The hyperfine ground state of an organic radical with 16 nuclei

A spin 1/2, S₁, has H = Σ A S₁·I (model values, MHz) with 1 × ³¹P (I = 1/2, A = 30), 3 × ²H (I = 1, A = 20), 2 × ¹H (I = 1/2, A = 15), 2 × ¹⁹F (I = 1/2, A = 3), 2 × ²H (I = 1, A = −4) and 6 × ¹H (I = 1/2, A = −5). Bound the lowest energy E₀.

Bounds are rounded outwards (lower ones down, upper ones up), term by term in the sums for δ. Errors come from the printed bounds.

E₀ is at least the sum of the minima of H's parts, and for spins a ≤ b a dot product lies between −a(b+1) and ab. Nucleus by nucleus, E₀ ≥ −30×(1/2)×(1/2 + 1) − 3×20×(1/2)×(1 + 1) − 2×15×(1/2)×(1/2 + 1) − 2×3×(1/2)×(1/2 + 1) − 2×4×(1/2)×1 − 6×5×(1/2)×(1/2) = −121.

Call the groups' total spins S₂ to S₇. A star of bonds has no sign problem, so by Perron–Frobenius the ground state has each at its largest size, K = 1/2 for S₂, 3×1 = 3 for S₃, 2×1/2 = 1 for S₄, 2×1/2 = 1 for S₅, 2×1 = 2 for S₆ and 6×1/2 = 3 for S₇. Lieb–Mattis gives its total spin, S = |1/2 + 3 + 1 + 1 − 2 − 3 − 1/2| = 0. The collinear state gives E₀ ≤ −(1/2)×(30×1/2 + 20×3 + 15×1 + 3×1 + 4×2 + 5×3) = −58, and group by group E₀ ≥ −30×(1/2)×(1/2 + 1) − 20×(1/2)×(3 + 1) − 15×(1/2)×(1 + 1) − 3×(1/2)×(1 + 1) − 4×(1/2)×2 − 5×(1/2)×3 = −92.

Slice the couplings into nested layers, each with one coupling to a sum of spins S(…):
  10 S₁·S₂ ≥ −10×(1/2)×(1/2 + 1) = −7.5
  5 S₁·S(2,3) ≥ −5×(1/2)×(7/2 + 1) = −11.25
  12 S₁·S(2,3,4) ≥ −12×(1/2)×(9/2 + 1) = −33
  3 S₁·S(2,3,4,5) ≥ −3×(1/2)×(11/2 + 1) = −9.75
  −4 S₁·S₆ ≥ −4×(1/2)×2 = −4
  −5 S₁·S₇ ≥ −5×(1/2)×3 = −7.5
So E₀ ≥ −73.

The negative couplings give at least −11.5, and the positive ones can be treated better. For spin 1/2 and A > 0 the ground state has every group up and the central spin down, mixed with single flip-flops. Its energy is −ΣAK/2 − δ, where the secular equation reads δ = Σ A²K/(2ΣAK + 2δ − A). Here 2ΣAK = 186 and A²K = 30²×1/2 = 450, 20²×3 = 1200, 15²×1 = 225, 3²×1 = 9. The right side falls with δ, so upper and lower bounds alternate, starting from half the largest A:
  δ ≤ 15 gives δ ≥ 450/186 + 1200/196 + 225/201 + 9/213 ≥ 2.419 + 6.122 + 1.119 + 0.042 = 9.702
  δ ≥ 9.702 gives δ ≤ 450/175.404 + 1200/185.404 + 225/190.404 + 9/202.404 ≤ 2.57 + 6.48 + 1.19 + 0.05 = 10.29
  δ ≤ 10.29 gives δ ≥ 450/176.58 + 1200/186.58 + 225/191.58 + 9/203.58 ≥ 2.548 + 6.431 + 1.174 + 0.044 = 10.197
  δ ≥ 10.197 gives δ ≤ 450/176.394 + 1200/186.394 + 225/191.394 + 9/203.394 ≤ 2.552 + 6.438 + 1.176 + 0.045 = 10.211
So E₀ ≥ −11.5 − (186/4 + 10.211) = −68.211.

From above, couple spins of sizes a and b to c (a ⊗ b → c), step by step. In a coupled state Sᵢ acts as gᵢS(X) (projection theorem), with g = 1 at first. Joining X to Y adds the energy G times the product S(X)·S(Y), where G = Σ A gᵢgⱼ over the bonds between them:
  Align S(2,3,4) to 9/2: g = 1/9 for spin 1/2, 2/9 for spin 1 and 2/3 for spin 3.
  Align S(6,7) to 5: g = 2/5 for spin 2 and 3/5 for spin 3.
  S₅ with S(6,7), 1 ⊗ 5 → 4: product (20 − 2 − 30)/2 = −6, G = 0, energy 0; g scales by (2 − 6)/20 = −1/5 and 6/5.
  S₁ with S(5,6,7), 1/2 ⊗ 4 → 9/2: product (24.75 − 0.75 − 20)/2 = 2, G = 3×(−1/5) − 4×(12/25) − 5×(18/25) = −6.12, energy −12.24; g scales by (0.75 + 2)/24.75 = 1/9 and 8/9.
  S(1,5,6,7) with S(2,3,4), 9/2 ⊗ 9/2 → 0: product (0 − 24.75 − 24.75)/2 = −24.75, G = 30×(1/9)×(1/9) + 20×(1/9)×(2/3) + 15×(1/9)×(2/9) = 20/9, energy −55.
So E₀ ≤ −12.24 − 55 = −67.24, with S = 0.

Diagonalizing 978 states certifies −67.850 ≤ E₀ ≤ −67.849 MHz. Measured from the upper end, and relative to the 9.849 that it gains below the collinear state, the errors are 540% for nuclei, 245% for groups, 52% for layers, 3.7% for δ and 6.2% for the coupled state.